Extended Bose–Hubbard model on the Laves graph at fixed chemical potential: moment bootstrap

Each site of the infinite Laves graph (the cubic (10,3)-a net) holds any number of bosons, n = b†b. A site has 3 neighbours.
H = −Σ_⟨ij⟩ (b_i†b_j + h.c.) + 6 Σ_⟨ij⟩ n_i n_j + 10 Σ n_i(n_i − 1) − 14 Σ n_i.
Bound e, the lowest energy per site over all particle numbers.

Bounds and proved ranges are rounded outwards (lower ends down, upper ends up). Gaps come from the rounded bounds.

For a first lower bound, dropping (b_i − b_j)†(b_i − b_j) ≥ 0 and n_i n_j ≥ 0 from every bond leaves 10n(n − 1) − 17n on each site. For n = 0, 1, 2, … this convex function starts 0, −17, −14, 9, so e ≥ −17.

Trial states give the upper bounds −6.999 from a mean-field product with ⟨n⟩ = 0.00 to 1.00 and |⟨b⟩| = 0.00 to 0.000001; −7.062 from a product of clusters of 4 sites.

The bootstrap works with the moments of a large periodic lattice's ground state, which stays a ground state when averaged over the space group, complex conjugation and the global phase. Let 1 be a neighbour of site 0, and average over the choices. Then
e = −14⟨n⟩ + 10⟨b†²b²⟩ − 3⟨b₀†b₁⟩ + 9⟨n₀n₁⟩.
Minimizing this under constraints that the ground state obeys gives a lower bound. For any operators O, the matrix ⟨O†O′⟩ is positive (positivity), and ⟨[H, O]⟩ = 0 (stationarity). As no O can lower the energy, the matrix G(O, O′) = ½⟨O†[H, O′] + O′†[H, O]⟩ is positive too (stability). For example,
G(b, b) = 14⟨n⟩ − 20⟨b†²b²⟩ + 3⟨b₀†b₁⟩ − 18⟨n₀n₁⟩
G(b†, b†) = −14 + 44⟨n⟩ + 20⟨b†²b²⟩ − 3⟨b₀†b₁⟩ + 18⟨n₀n₁⟩
G(n, n) = 3⟨b₀†b₁⟩
G(b², b²) = 8⟨b†²b²⟩ − 40⟨b†³b³⟩ + 6⟨b₀†²b₀b₁⟩ − 36⟨b₀†²b₁†b₀²b₁⟩
G(b†b², b†b²) = −6⟨b†²b²⟩ − 46⟨b†³b³⟩ − 20⟨b†⁴b⁴⟩ + 6⟨b₀†²b₀b₁⟩ − 18⟨b₀†²b₁†b₀²b₁⟩ + 3⟨b₀†³b₀²b₁⟩ − 18⟨b₀†³b₁†b₀³b₁⟩
G(b†², b†²) = −16 + 280⟨n⟩ + 232⟨b†²b²⟩ + 40⟨b†³b³⟩ − 12⟨b₀†b₁⟩ + 144⟨n₀n₁⟩ − 6⟨b₀†²b₀b₁⟩ + 36⟨b₀†²b₁†b₀²b₁⟩
G(b, b†b²) = −6⟨b†²b²⟩ − 20⟨b†³b³⟩ + 3⟨b₀†²b₀b₁⟩ − 18⟨b₀†²b₁†b₀²b₁⟩

The first rung is positivity for the operators 1, b₀², b₀³, and b, b† and n on site 0 and its 3 neighbours. Later rungs add stationarity and stability, which grow with the moments in use, and these groups of operators with their adjoints (not counting any that the first rung has):
hops (24 operators): b_i†b_j, n_j on bonds with an end within one step
far (36 operators): b within three steps
two-step (18 operators): b_i†b_k for two-step paths that contain site 0
cubics (104 operators): b_i, n_i b_i, n_i b_j, b_i†b_j² on the hops' bonds
pairs (37 operators): b_i², b_i b_j there
quartics (55 operators): b_i†²b_i², b_i†²b_i b_j, n_i n_j there
integers: ⟨O†(n₀ − m)(n₀ − m − 1)O′⟩ is positive, for m = 0…3 and O of degree 2 or less
Each dual certificate is checked in interval arithmetic. Its residual is controlled by a priori bounds ⟨b†ᵏbᵏ⟩ ≤ 1.9, 1.6, 0.67, 0.24, … for k = 1, 2, …, which follow from G(bᵏ, bᵏ) ≥ 0.

Each row keeps the earlier constraints. Where there was a choice, the first column shows the gap that each candidate would leave, and the best was taken. Gaps to −7.062 are relative to the size of the best trial state's hopping energy, which is 0.126.
gap if added | added | moments | largest matrix | e ≥ | gap | seconds (other candidates excluded)
– | first rung | 7 | 5 | −9.389 | 1847% | 0.03
– | stationarity and stability | 15 | 5 | −9.389 | 1847% | 0.02
hops 583%, far 1847%, two-step 1291%, cubics 987%, pairs 1847%, quartics 1846%, integers 1835% | hops | 186 | 29 | −7.796 | 583% | 0.09
far 582%, two-step 544%, cubics 524%, pairs 534%, quartics 532%, integers 552% | cubics | 323 | 56 | −7.722 | 524% | 0.3
far 524%, two-step 505%, pairs 518%, quartics 433%, integers 394% | integers | 1809 | 56 | −7.559 | 394% | 17
far 389%, two-step 394%*, pairs 390%, quartics 263% | quartics | 2017 | 84 | −7.394 | 263% | 12
far 262%, two-step 228%, pairs 260% | two-step | 2373 | 102 | −7.349 | 228% | 18
far 226%, pairs 225% | pairs | 2532 | 102 | −7.346 | 225% | 20
– | far | 2957 | 102 | −7.344 | 224% | 40
The last rung has 150 stationarity equations. Its gap is 520% without stability, 420% without integers, 414% without hops, 339%* without quartics, 271% without cubics, 259% without two-step, 230% without stationarity, 226% without pairs and 225% without far. An asterisk means that the solver stalled short of the optimum, and the entry is the best that was certified with those constraints or some of them.

Some optimal moments of the first and last rungs follow. They are uncertified, and quantities at an optimum use their unrounded values. Extremizing a moment on the last rung, with the energy held below the best trial state's, proves a range for it. A dash marks a first-rung moment that isn't in e, or a range that wasn't calculated.
moment | first rung | last rung | proved range
⟨n⟩ | 0.72 | 0.63 | 0.48 to 0.78
⟨b†²b²⟩ | 0.00 | 0.05 | −0.01 to 0.13
⟨b₀†b₁⟩ | 0.72 | 0.32 | 0.06 to 0.50
⟨n₀n₁⟩ | 0.321 | 0.220 | –
⟨b†³b³⟩ | – | 0.00001 | –
At the last optimum, G(b, b†b²)² ≤ G(b, b) G(b†b², b†b²) reads 0.103² ≤ 4.83 × 0.124. The density is strictly between 0 and 1, which excludes a Mott insulator of integer filling. In all, −7.344 ≤ e ≤ −7.062.

With stationarity, stability, hops, cubics and integers added, at other chemical potentials (leaving out −9, where the solver stalled):
coefficient of Σ n | e ≥ | trial state's e | ⟨n⟩
−4 | −2.22 | −2.06 | 0.38 to 0.53
−19 | −11.27 | −10.42 | 0.59 to 1.01
−24 | −15.69 | −15.39 | 0.82 to 1.06